Choosing moments to bound the energy of an acyclic C₁₄H₁₆ non-Kekulé diradical in the Pariser–Parr–Pople model

The molecule is C₁₄H₁₆, with the SMILES [CH2]C(=C)C=CC(C([CH2])=C)=C(C=C)C=C. Its 14 carbons, numbered in that order, have one π orbital each, and the 13 bonds are 1–2–3, 4–5–6–7–8, 10–11–12, 13–14, 2–4, 6–10, 7–9 and 10–13. The Hamiltonian is H = −t Σ hᵢⱼ + U Σ nᵢ↑nᵢ↓ + Σ Vᵢⱼ(nᵢ − 1)(nⱼ − 1), where hᵢⱼ = Σσ (c†ᵢσ cⱼσ + h.c.) hops along a bond. Here t = 2.4 eV and U = 8 eV. The geometry is idealized as flat, with bonds of 1.4 Å and 120° angles; 1–2–4–5, 2–4–5–6, 4–5–6–10, 5–6–7–9, 5–6–10–13, 6–10–11–12 and 6–10–13–14 are trans. The last sum has each pair of atoms once. At r Å apart, Vᵢⱼ is the screened form U/(2√(1 + 0.6117r²)) rounded to 0.01 eV, which at the shortest distances gives 2.70 eV at 1.40 Å, 1.87 eV at 2.42 Å and 1.66 eV at 2.80 Å.

E₀ is the lowest energy of this finite lattice model with 14 π electrons. Which of 12 families of constraints raise a lower bound on it most cheaply?

Bounds are rounded outwards (lower ones down, upper ones up), and in the table of candidates, shares between 1.5% and 2% are rounded down. Unless stated otherwise, gaps and percentages come from the printed numbers.

The Hückel levels are ±5.393, ±4.389, ±3.804, ±2.400 (twice), ±0.737 and 0 (twice) eV, so 14 free electrons leave an open shell, with two in the two orbitals at 0 eV, at a total of −38.25 eV. With the interaction, the best determinant found, with Sᶻ = 1, gives E₀ ≤ −21.907 eV, and a matrix-product state of bond dimension 200 gives E₀ ≤ −24.054 eV. Their difference, 2.147 eV, serves as the correlation energy.

A ground state makes the matrix ⟨A†B⟩ positive semidefinite for A, B in any list of operators, and has ⟨A†(Σnᵢ − 14)⟩ = 0, so the least ⟨H⟩ under these conditions is a lower bound. The first list has 1, cᵢσ, nᵢ, nᵢ↑nᵢ↓, cᵢ↑cᵢ↓, the spins Sᵢ and their adjoints. Averaging over spin rotations and particle–hole conjugation leaves 426 unknown moments, and the bound is −38.246 eV, which up to rounding is no better than dropping the interaction. No state has the optimal moments found. They make atom 2 empty, single and double with probabilities p₀ = 0.000, p₁ = 1.000 and p₂ = 0.000, for which Cauchy–Schwarz limits √(⟨h₁₂⟩² + ⟨h₂₃⟩² + ⟨h₂₄⟩²) to √(8p₁)(√p₀ + √p₂) = 0.00, yet they have √(1.280² + 1.280² + 0.834²) = 1.99.

At atom 2 the equations of motion are
  [c₂↑, H] = −2.4c₁↑ − 2.4c₃↑ − 2.4c₄↑ + 8n₂↓c₂↑ + φc₂↑,
  [n₂↓c₂↑, H] = 8n₂↓c₂↑ + φn₂↓c₂↑ − 2.4(n₂↓c₁↑ − S⁻₂c₁↓ + c†₁↓c₂↑c₂↓) − 2.4(n₂↓c₃↑ − S⁻₂c₃↓ + c†₃↓c₂↑c₂↓) − 2.4(n₂↓c₄↑ − S⁻₂c₄↓ + c†₄↓c₂↑c₂↓),
where φ = 2.7(n₁ − 1) + 2.7(n₃ − 1) + 2.7(n₄ − 1) + 1.87(n₅ − 1) + … is the potential of the other atoms.
They suggest some of these 12 candidates, each taken together with adjoints, spin-rotated images and i ↔ j:
- Hubbard operators: nᵢ↓cᵢ↑ on the 14 atoms
- bond hops: c†ᵢσ cⱼσ′ on the 13 bonds
- bond pairs: cᵢσ cⱼσ′ on the 13 bonds
- spin-dressed electrons: Sᶻᵢcⱼ↑ + S⁻ᵢcⱼ↓ on the 13 bonds
- charge-dressed electrons: nᵢcⱼ↑ on the 13 bonds
- pair-dressed holes: c†ⱼ↓cᵢ↑cᵢ↓ on the 13 bonds
- spin twists: Sᵢ×Sⱼ on the 13 bonds
- spin-dressed Hubbard operators: Sᶻᵢ(nⱼ↓ − ½)cⱼ↑ + S⁻ᵢ(nⱼ↑ − ½)cⱼ↓ on the 13 bonds
- distant spin dressings: Sᶻᵢcₖ↑ + S⁻ᵢcₖ↓ on the 16 pairs i, k two bonds apart
- distant charge dressings: nᵢcₖ↑ on the 16 pairs i, k two bonds apart
- two-site density matrices: ρ ⪰ 0 on the 13 bonds
- three-site density matrices: ρ ⪰ 0 on the 16 connected triples

Each round tries every candidate left. The table gives the share of the remaining gap that it closes, and in brackets the moments that it adds. Of those that close at least 2% and a third of the round's largest share, the best per added moment is kept. A row ends when its family is kept. We stop after six rounds. Figures for sets whose bounds aren't printed use unrounded values.

candidate | round 1 | round 2 | round 3 | round 4 | round 5 | round 6
Hubbard operators | 78% (134) | 66% (121)
bond hops | 84% (452) | 76% (452) | 41% (452) | 52% (436)
bond pairs | 47% (156) | 21% (156) | 0% (156) | 1% (140) | 8% (124) | 1.9% (124)
spin-dressed electrons | 0% (309) | 46% (296) | 42% (452)
charge-dressed electrons | 57% (309) | 33% (296) | 31% (452) | 29% (700) | 14% (684) | 10% (620)
pair-dressed holes | 49% (280) | 22% (280) | 9% (436) | 7% (716) | 15% (684) | 10% (620)
spin twists | 0% (78) | 17% (78) | 4% (78) | 5% (78) | 7% (202) | 0.1% (186)
spin-dressed Hubbard operators | 0% (341) | 15% (328) | 19% (452) | 21% (684) | 15% (684) | 12% (620)
distant spin dressings | 0% (411) | 13% (411) | 31% (595) | 24% (947) | 34% (915) | 23% (915)
distant charge dressings | 0% (411) | 3% (411) | 18% (595) | 15% (945) | 9% (945) | 6% (881)
two-site density matrices | 36% (13)
three-site density matrices | 68% (589) | 50% (576) | 32% (544) | 32% (464) | 31% (400)

round | added | moments | largest block | seconds for the kept set | E₀ ≥ | gap/correlation energy
1 | two-site density matrices | 439 | 15 | 0.5 | −33.138 | 423%
2 | Hubbard operators | 560 | 28 | 0.5 | −27.167 | 145%
3 | spin-dressed electrons | 1012 | 54 | 0.9 | −25.875 | 85%
4 | bond hops | 1448 | 54 | 1.8 | −24.933 | 41%
5 | three-site density matrices | 1848 | 54 | 5.4 | −24.658 | 28%
6 | distant spin dressings | 2763 | 86 | 12 | −24.519 | 22%

The spin-dressed electrons work together with the two-site density matrices: they raise the bound by under 0.001 eV in round 1, but by 4.135 eV in round 2. Once the Hubbard operators are in, the gain from bond hops falls from 6.889 eV to 1.279 eV. Leaving one family out of the final set multiplies its gap by 1.00 (two-site density matrices), 1.48 (Hubbard operators), 1.77 (spin-dressed electrons), 2.3 (bond hops), 1.25 (three-site density matrices) and 1.30 (distant spin dressings).

Here are some uncertified moments of the optima found, beside the trial state's. Some spin correlations are left out.

moment | round 1 | round 2 | round 6 | trial state
⟨n₁↑n₁↓⟩ | 0.045 | 0.068 | 0.092 | 0.093
⟨n₂↑n₂↓⟩ | 0.047 | 0.171 | 0.176 | 0.177
⟨n₃↑n₃↓⟩ | 0.047 | 0.068 | 0.092 | 0.094
⟨n₄↑n₄↓⟩ | 0.059 | 0.132 | 0.148 | 0.151
⟨n₅↑n₅↓⟩ | 0.059 | 0.150 | 0.154 | 0.159
⟨h₁₂⟩ | 1.140 | 1.175 | 1.141 | 1.160
⟨h₂₃⟩ | 1.167 | 1.173 | 1.145 | 1.165
⟨h₂₄⟩ | 1.135 | 0.883 | 0.831 | 0.763
⟨h₄₅⟩ | 1.285 | 1.355 | 1.390 | 1.441
⟨h₅₆⟩ | 1.186 | 1.043 | 0.955 | 0.886
⟨S₁·S₂⟩ | – | – | −0.264 | −0.272
⟨S₂·S₃⟩ | – | – | −0.265 | −0.273
⟨S₂·S₄⟩ | – | – | −0.133 | −0.107
⟨S₄·S₅⟩ | – | – | −0.367 | −0.373

The mean occupations per one-electron orbital, each rounded on its own, are:

level | round 1 | round 2 | round 6 | trial state
−5.393 | 1.995 | 1.977 | 1.951 | 1.951
−4.389 | 1.996 | 1.962 | 1.934 | 1.929
−3.804 | 1.961 | 1.951 | 1.919 | 1.911
−2.400 | 1.986 | 1.890 | 1.874 | 1.870
−0.737 | 1.937 | 1.536 | 1.675 | 1.687
0.000 | 1.000 | 1.000 | 1.000 | 1.000
0.737 | 0.063 | 0.464 | 0.325 | 0.313
2.400 | 0.014 | 0.110 | 0.126 | 0.130
3.804 | 0.039 | 0.049 | 0.081 | 0.089
4.389 | 0.004 | 0.038 | 0.066 | 0.071
5.393 | 0.005 | 0.023 | 0.049 | 0.049

With the multipliers checked in interval arithmetic, the families kept give −24.519 ≤ E₀ ≤ −24.054 eV. For the plain Hubbard model on the same graph, in units of t, here is the bracket with the first list and Hubbard operators, and the share of it that one more family closes.

model | Hubbard, U = 1t | Hubbard, U = 2t | Hubbard, U = 4t
E₀ ≤ | −12.977 | −10.588 | −7.287
E₀ ≥ | −13.338 | −11.366 | −8.585
bond hops | 1% | 8% | 13%
bond pairs | 0% | 0% | 0%
spin-dressed electrons | 61% | 59% | 57%
charge-dressed electrons | 16% | 18% | 19%
pair-dressed holes | 12% | 10% | 8%
spin twists | 0% | 0% | 0%
spin-dressed Hubbard operators | 15% | 21% | 29%
distant spin dressings | 62% | 50% | 34%
distant charge dressings | 22% | 13% | 6%
two-site density matrices | 0% | 0% | 0%
three-site density matrices | 42% | 36% | 36%